Contact forces on a line: energy bounds for AAB, AAAB, AAAAB and AAAAAB with masses 1 : 6

Particles on a continuous line, at zero total momentum, have H = Σpᵢ²/2mᵢ − Σgᵢⱼ δ(xᵢ − xⱼ), with ħ = 1, masses m_A = 1 and m_B = 6, and couplings g_AA = 1 and g_AB = 3. Like particles are bosons. Bound the bottom E of the spectrum of AAB, AAAB, AAAAB and AAAAAB, and test its stability.

Bounds given as decimals are rounded outwards (lower ones down, upper ones up), and decimal values of ε down. Percentages come from the printed numbers.

Pairs. If the kinetic energy is shared out as Σaᵢⱼpᵢⱼ², with pᵢⱼ conjugate to xᵢ − xⱼ, each attractive pair contributes at least −g²/4a. With μ the reduced mass, the naive a = 1/[2μ(N − 1)], for N particles, drops the pairs' overall motion, and Hall and Post's a = (mᵢ + mⱼ)/(2μΣm) does not. Their optimized version also mixes spectators' momenta into each pᵢⱼ (particles are numbered alphabetically). Percentages are gaps to the best upper bound, relative to its size.
For AAB, the attractive pairs AA and AB get a = (1/2, 7/24) and E ≥ −1/2 + 2 × (−54/7) = −223/14 (72%), or a = (1/4, 49/96) and E ≥ −1 + 2 × (−216/49) = −481/49 (6.3%). With p₁₂ = (p₁ − p₂)/2 and p₁₃ = (p₁ − p₃)/2 − (4/11)p₂, the shares can be a = (0.22986, 0.51626), rounded down, and E ≥ −9.805 (6.2%).
For AAAB, the attractive pairs AA and AB get a = (1/3, 7/36) and E ≥ 3 × (−3/4) + 3 × (−81/7) = −1035/28 (126%), or a = (2/9, 49/108) and E ≥ 3 × (−9/8) + 3 × (−243/49) ≥ −18.26 (11%). With p₁₂ = (p₁ − p₂)/2 and p₁₄ = (p₁ − p₄)/2 − (4/11)(p₂ + p₃), the shares can be a = (0.2062, 0.4630), rounded down, and E ≥ −18.22 (11%).
For AAAAB, the attractive pairs AA and AB get a = (1/4, 7/48) and E ≥ 6 × (−1) + 4 × (−108/7) = −474/7 (165%), or a = (1/5, 49/120) and E ≥ 6 × (−5/4) + 4 × (−270/49) = −2895/98 (16%). With p₁₂ = (p₁ − p₂)/2 and p₁₅ = (p₁ − p₅)/2 − (4/11)(p₂ + p₃ + p₄), the shares can be a = (0.1869, 0.4197), rounded down, and E ≥ −29.47 (15%).
For AAAAAB, the attractive pairs AA and AB get a = (1/5, 7/60) and E ≥ 10 × (−5/4) + 5 × (−135/7) = −1525/14 (195%), or a = (2/11, 49/132) and E ≥ 10 × (−11/8) + 5 × (−297/49) ≥ −44.06 (19%). With p₁₂ = (p₁ − p₂)/2 and p₁₆ = (p₁ − p₆)/2 − (4/11)(p₂ + p₃ + p₄ + p₅), the shares can be a = (0.17099, 0.38379), rounded down, and E ≥ −43.94 (19%).

Orderings. Cut space into the orderings of the particles, and split each contact's g into shares y and y′ for the two orderings that meet there. In one ordering, give the particles numbers u that step up by y from left to right. Completing the squares |∂ᵢΨ + 2mᵢuᵢΨ|², with Σmu shifted to 0, absorbs those shares and leaves the energy ε = −2[Σmu² − (Σmu)²/Σm], so E ≥ min ε. One choice is y = g/2. Another is Barta's, 2mᵢuᵢ = −∂ᵢ ln ψ for ψ = exp(−Σκᵢⱼ|xᵢ − xⱼ|) with κ = μg, and then ε is ψ's local energy. Mirror images are counted together.
For AAB, κ = 1/2 (AA) and 18/7 (AB).
ordering | ε for y = g/2 | 2mu from ψ | its ε
AAB | −151/16 | −43/14, −29/14, 36/7 | −9.067
ABA | −9 | −43/14, 0, 43/14 | −9.434
Halving is limited by AAB, where u = (0, 1/2, 2) and E ≥ −2[97/4 − (25/2)²/8] = −151/16 (2.2%). Barta's choice is limited by ABA, and gives E ≥ −9.434 (2.2%).
For AAAB, κ = 1/2 (AA) and 18/7 (AB).
ordering | ε for y = g/2 | 2mu from ψ | its ε
AAAB | −17 | −25/7, −18/7, −11/7, 54/7 | −778/49
AABA | −145/9 | −25/7, −18/7, 18/7, 25/7 | −814/49
Halving is limited by AAAB, where u = (0, 1/2, 1, 5/2) and E ≥ −2[155/4 − (33/2)²/9] = −17 (3.8%). Barta's choice is limited by AABA, and gives E ≥ −814/49 (1.4%).
For AAAAB, κ = 1/2 (AA) and 18/7 (AB).
ordering | ε for y = g/2 | 2mu from ψ | its ε
AAAAB | −134/5 | −57/14, −43/14, −29/14, −15/14, 72/7 | −2405/98
AAABA | −509/20 | −57/14, −43/14, −29/14, 36/7, 57/14 | −359/14
AABAA | −25 | −57/14, −43/14, 0, 43/14, 57/14 | −2549/98
Halving is limited by AAAAB, where u = (0, 1/2, 1, 3/2, 3) and E ≥ −2[115/2 − 21²/10] = −134/5 (4.9%). Barta's choice is limited by AABAA, and gives E ≥ −2549/98 (1.8%).
For AAAAAB, κ = 1/2 (AA) and 18/7 (AB).
ordering | ε for y = g/2 | 2mu from ψ | its ε
AAAAAB | −430/11 | −32/7, −25/7, −18/7, −11/7, −4/7, 90/7 | −1730/49
AAAABA | −410/11 | −32/7, −25/7, −18/7, −11/7, 54/7, 32/7 | −1802/49
AAABAA | −400/11 | −32/7, −25/7, −18/7, 18/7, 25/7, 32/7 | −1838/49
Halving is limited by AAAAAB, where u = (0, 1/2, 1, 3/2, 2, 7/2) and E ≥ −2[81 − 26²/11] = −430/11 (5.7%). Barta's choice is limited by AAABAA, and gives E ≥ −1838/49 (1.4%).

Best shares. Maximizing min ε, with y + y′ ≥ g at each contact, is a convex problem, whose solution is rounded here. The last column compares its multipliers with the orderings' probabilities in the best one-term trial state shown below, each rounded so that they add up to 1. For AAB:
ordering | y | ε | probability
AAB | 0.5, 1.481 | −9.240 | 0.539 / 0.544
ABA | 1.519, 1.519 | −9.230 | 0.461 / 0.456
So E ≥ −9.240, and with six decimals in y, E ≥ −9.23465 (0.0054%, 0.05 s).
For AAAB:
ordering | y | ε | probability
AAAB | 0.5, 0.5, 1.461 | −16.39 | 0.309 / 0.316
AABA | 0.5, 1.5, 1.539 | −16.39 | 0.691 / 0.684
So E ≥ −16.39, and with six decimals in y, E ≥ −16.3824 (0.0098%, 0.02 s).
For AAAAB:
ordering | y | ε | probability
AAAAB | 0.5, 0.5, 0.5, 1.441 | −25.55 | 0.187 / 0.194
AAABA | 0.5, 0.5, 1.48, 1.559 | −25.55 | 0.492 / 0.490
AABAA | 0.5, 1.52, 1.52, 0.5 | −25.57 | 0.321 / 0.316
So E ≥ −25.57, and with six decimals in y, E ≥ −25.5503 (0.012%, 0.02 s).
For AAAAAB:
ordering | y | ε | probability
AAAAAB | 0.5, 0.5, 0.5, 0.5, 1.422 | −37.00 | 0.118 / 0.124
AAAABA | 0.5, 0.5, 0.5, 1.461, 1.578 | −36.99 | 0.347 / 0.349
AAABAA | 0.5, 0.5, 1.5, 1.539, 0.5 | −36.99 | 0.535 / 0.527
So E ≥ −37.00, and with six decimals in y, E ≥ −36.9882 (0.014%, 0.02 s).

Upper bounds. The state exp(−Σ c × gap between neighbours) is continuous if each rate c depends only on the two groups that the gap separates, and an ordering then has weight Π1/c, as does its mirror image.
For AAB, ψ has c = 43/14 (A|AB) and 36/7 (B|AA), and the weighted mean of its unrounded ε gives E ≤ −9.233. A sum of six such terms gives −9.23415 (0.04 s).
For AAAB, ψ has c = 25/7 (A|AAB), 54/7 (B|AAA) and 43/7 (AA|AB), and the weighted mean of its ε gives E ≤ −1294/79. A sum of six such terms gives −16.3808 (0.1 s).
For AAAAB, ψ has c = 57/14 (A|AAAB), 72/7 (B|AAAA), 50/7 (AA|AAB) and 129/14 (AB|AAA), and the weighted mean of its ε gives E ≤ −25.54. A sum of six such terms gives −25.5473 (0.8 s).
For AAAAAB, ψ has c = 32/7 (A|AAAAB), 90/7 (B|AAAAA), 57/7 (AA|AAAB), 86/7 (AB|AAAA) and 75/7 (AAA|AAB), and the weighted mean of its ε gives E ≤ −36.98. A sum of six such terms gives −36.9832 (0.1 s).

Result. The same method bounds the fragments, whose energies are the break-up thresholds. For AAB, −9.23465 ≤ E ≤ −9.23415. The thresholds obey E(AB) ≥ −27/7 and E(AA) ≥ −1/4, so AAB is stable by at least 5.3. For AAAB, −16.3824 ≤ E ≤ −16.3808. The thresholds obey E(AAB) ≥ −9.2347, E(AB) + E(AA) ≥ −4.1072 and E(AAA) ≥ −1.0000, so AAAB is stable by at least 7.1. For AAAAB, −25.5503 ≤ E ≤ −25.5473. The thresholds obey E(AAAB) ≥ −16.3824, E(AAB) + E(AA) ≥ −9.4847, E(AAA) + E(AB) ≥ −4.8572 and E(AAAA) ≥ −2.5000, so AAAAB is stable by at least 9.1. For AAAAAB, −36.9882 ≤ E ≤ −36.9832. The thresholds obey E(AAAAB) ≥ −25.5503, E(AAAB) + E(AA) ≥ −16.6324, E(AAB) + E(AAA) ≥ −10.2347 and E(AAAA) + E(AB) ≥ −6.3572, and the rest are no lower than the last, so AAAAAB is stable by at least 11.